Moment hierarchy for the spin-1/2 Heisenberg model on the pendant-spin square lattice, J = (1, 0.5)

Spins 1/2 sit on the infinite square lattice with one extra site hanging from every site. Its 2D cell has two sites (A, B), and A(1,0) is A shifted by (1,0) cells. Each cell's three bonds form two symmetry classes:
class 1, J₁ = 1: A–A(1,0), A–A(0,1) (making a connected net)
class 2, J₂ = 0.5: A–B (to the pendant sites, making dimers)
H = Σ J Sᵢ·Sⱼ counts each bond once, with ħ = 1. Bound the ground-state energy per site, e.

Bounds and proved ranges are rounded outwards (lower ends down, upper ends up), and a tiny safety margin can shift even round values. Gaps and percentages come from the printed numbers.

Let c₁, c₂ be the means of ⟨S·S⟩ over each class. Then e = c₁ + 0.25 c₂. Squares give a first bound. Their four-spin terms cancel by S×S = iS, and an unbonded pair is given its extreme S·S.
Let S be A's spin, and L₁ the sum over A(1,0), A(−1,0), A(0,1), A(0,−1) and L₂ the spin of B. For U = −3.5 S − 0.5 L₁ − 0.5 L₂ + iS×(L₁ + L₂) and V = 1.8 + S·(L₁ + L₂),
  0 ≤ U†·U + V² = 12.4275 + 12.1 S·L₁ + 12.1 S·L₂ + L₁² + 2L₁·L₂ + L₂².
On average S·L₁ = 4c₁, S·L₂ = c₂, L₁² ≤ 6, L₁·L₂ ≤ 1 and L₂² = 0.75, so 48.4 c₁ + 12.1 c₂ ≥ −21.1775.
Multiplying by 0.02066 gives e ≥ −0.43753 + R, with the remainder R = 0.00006 c₁ + 0.00002 c₂ (rounded away from zero). Since c₁ ≥ −3/4 and c₂ ≥ −3/4, R ≥ −0.00006. So e ≥ −0.4376.

Any state bounds e from above. These repeat a unit along the given cell vectors, perhaps with commuting or disjoint gates on top, so that interval arithmetic can evaluate them on the infinite lattice.
optimized unit | repeated by | e ≤
four unentangled spins | (1,1) (1,−1) | −0.3125 + 10⁻⁶
four spins with 6 commuting gates exp(−iθSᶻSᶻ), one a bond, in local axes | (1,1) (1,−1) | −0.3876
one 16-site cluster | (2,2) (2,−2) | −0.3716
one 16-site cluster joined by two 4-site gates | (2,2) (2,−2) | −0.3954

The matrix ⟨P†Q⟩ over any list of operators is positive semidefinite in every state. A ground state averaged over symmetries keeps its energy, so entries can be equated under translations and 8 point operations, and many vanish or coincide by spin symmetries and time reversal. Optimizing over the remaining entries, or moments, is a semidefinite program, whose dual certificate is verified in interval arithmetic. Lists are centred on A and B, with 1 included, and reach is the sum of an operator's sites' distances from the centre, in bonds. For example, with A, A(1,0), B as sites 0 to 2, the matrix's real part, summed over components, includes
P \ Q | S₀ | S₁ | S₂ | iS₀×S₁ | iS₀×S₂
S₀ | 3/4 | c₁ | c₂ | −c₁ | −c₂
S₁ | c₁ | 3/4 | ⟨S₁·S₂⟩ | c₁ | 0
S₂ | c₂ | ⟨S₁·S₂⟩ | 3/4 | 0 | c₂
iS₀×S₁ | −c₁ | c₁ | 0 | 3/8 − (1/2)c₁ | (1/2)⟨S₁·S₂⟩
iS₀×S₂ | −c₂ | 0 | c₂ | (1/2)⟨S₁·S₂⟩ | 3/8 − (1/2)c₂

rung | operators added (how many at each centre) | moments | e ≥ | relative gap to −0.3954 | uncertified c₁, c₂ | seconds
1 | Sᵢ to reach 1 (6+2) | 5 | −0.9376 | 137% | −0.75, −0.75 | <0.1
2 | Sᵢ to reach 5 (102+66) | 89 | −0.9376 | 137% | −0.75, −0.75 | <0.1
3 | Sᵢ·Sⱼ on bonds to reach 9 (141+89) | 233 | −0.6074 | 54% | −0.49, −0.49 | 0.6
4 | Sᵢ×Sⱼ on bonds to reach 5 (49+21) | 328 | −0.4231 | 7.0% | −0.34, −0.35 | 0.9
5 | rank-2 SᵢSⱼ on bonds to reach 7 (89+49) | 412 | −0.4231 | 7.0% | −0.34, −0.35 | 1
6 | products of spins two steps apart to reach 2 (66+12) | 876 | −0.4110 | 3.9% | −0.33, −0.34 | 2
7 | three-spin products to reach 4 (120+16) | 1389 | −0.4087 | 3.4% | −0.33, −0.33 | 6
8 | Sᵢ to reach 6 (146+102); Sᵢ·Sⱼ on bonds to reach 15 (369+281); Sᵢ×Sⱼ on bonds to reach 11 (205+141); rank-2 SᵢSⱼ on bonds to reach 15 (369+281); products of spins two steps apart to reach 4 (234+66) | 4050 | −0.4065 | 2.8% | −0.32, −0.33 | 130
Rank 2 is the symmetric traceless part of the tensor product, and pairs two steps apart get all three products. Three-spin products live on connected triples, as Sᵢ(Sⱼ·Sₖ) and Sᵢ·(Sⱼ×Sₖ). The levels of a three-arm star require 2c₁ + c₂ ≥ −1.25, but rungs 1, 2 and 3 have −2.25, −2.25 and −1.47. Rung 4 has −1.03.

Starting from rung 7's −0.4087, each group of operators is either dropped or extended by one shell, and the extensions' gains were used to choose rung 8:
operators | e ≥ if dropped | next reach (how many) | moments | e ≥ if extended
Sᵢ | −0.4137 | 6 (146+102) | 1625 | −0.4084
Sᵢ·Sⱼ on bonds | −0.4087 | 11 (205+141) | 1532 | −0.4087
Sᵢ×Sⱼ on bonds | −0.4127 | 7 (89+49) | 1389 | −0.4082
rank-2 SᵢSⱼ on bonds | −0.4087 | 9 (141+89) | 1626 | −0.4087
products of spins two steps apart | −0.4115 | 4 (234+66) | 1945 | −0.4074
three-spin products | −0.4110 | 5 (216+40) | 2278 | −0.4081
Dropping Sᵢ costs most, 0.005 or 38% of that rung's gap. Of the extensions that were run, that of products of spins two steps apart gains most, 0.0013 or 9.8% of that rung's gap. Adding Sᵢ·Sⱼ on bonds gained 0.3302 at first, but none of that is lost by dropping them now.

Rung 8 raises the −0.4376 worked out above to −0.4065, with a separate certificate that isn't printed. So −0.4065 ≤ e ≤ −0.3954, which is 0.0829 to 0.0940 below the unentangled state's −0.3125. Quantum Monte Carlo on 968 sites at temperature 1/40 gives an uncertified −0.3983 ± 0.0001, 74% of the way from the lower bound to the upper. Minimizing and maximizing a mean under rung 7 and e ≤ −0.3954 bounds it too.
symmetry-averaged mean | rung 8, uncertified | best trial state | proved range
c₁ | −0.323 | −0.314 | −0.345 to −0.281
c₂ | −0.334 | −0.327 | −0.457 to −0.204
S·S on A–A(1,1) (2 steps) | 0.207 | not run | 0.149 to 0.238
S·S on A–B(1,0) (2 steps) | 0.222 | not run | 0.144 to 0.244
S·S on A–B(1,1) (3 steps) | −0.221 | not run | −0.289 to −0.096
S·S on A–A(2,1) (3 steps) | −0.183 | not run | −0.252 to −0.077
S·S on A–B(2,1) (4 steps) | 0.215 | not run | not run

At other values of J₂, rung 7 and a state with commuting gates, its repeating unit and angles chosen afresh for each row, give these bounds, beside the rung's uncertified means:
J₂ | e ≥ | e ≤ | relative gap | c₁ | c₂ | S·S on A–A(1,1)
−0.1 | −0.3539 | −0.3305 | 7.1% | −0.34 | 0.18 | 0.21
0.1 | −0.3545 | −0.3310 | 7.1% | −0.34 | −0.20 | 0.21
0.3 | −0.3783 | −0.3571 | 5.9% | −0.34 | −0.27 | 0.21
0.7 | −0.4450 | −0.4227 | 5.3% | −0.31 | −0.39 | 0.20
0.9 | −0.4869 | −0.4622 | 5.3% | −0.29 | −0.45 | 0.18
1.3 | −0.5869 | −0.5547 | 5.8% | −0.23 | −0.55 | 0.14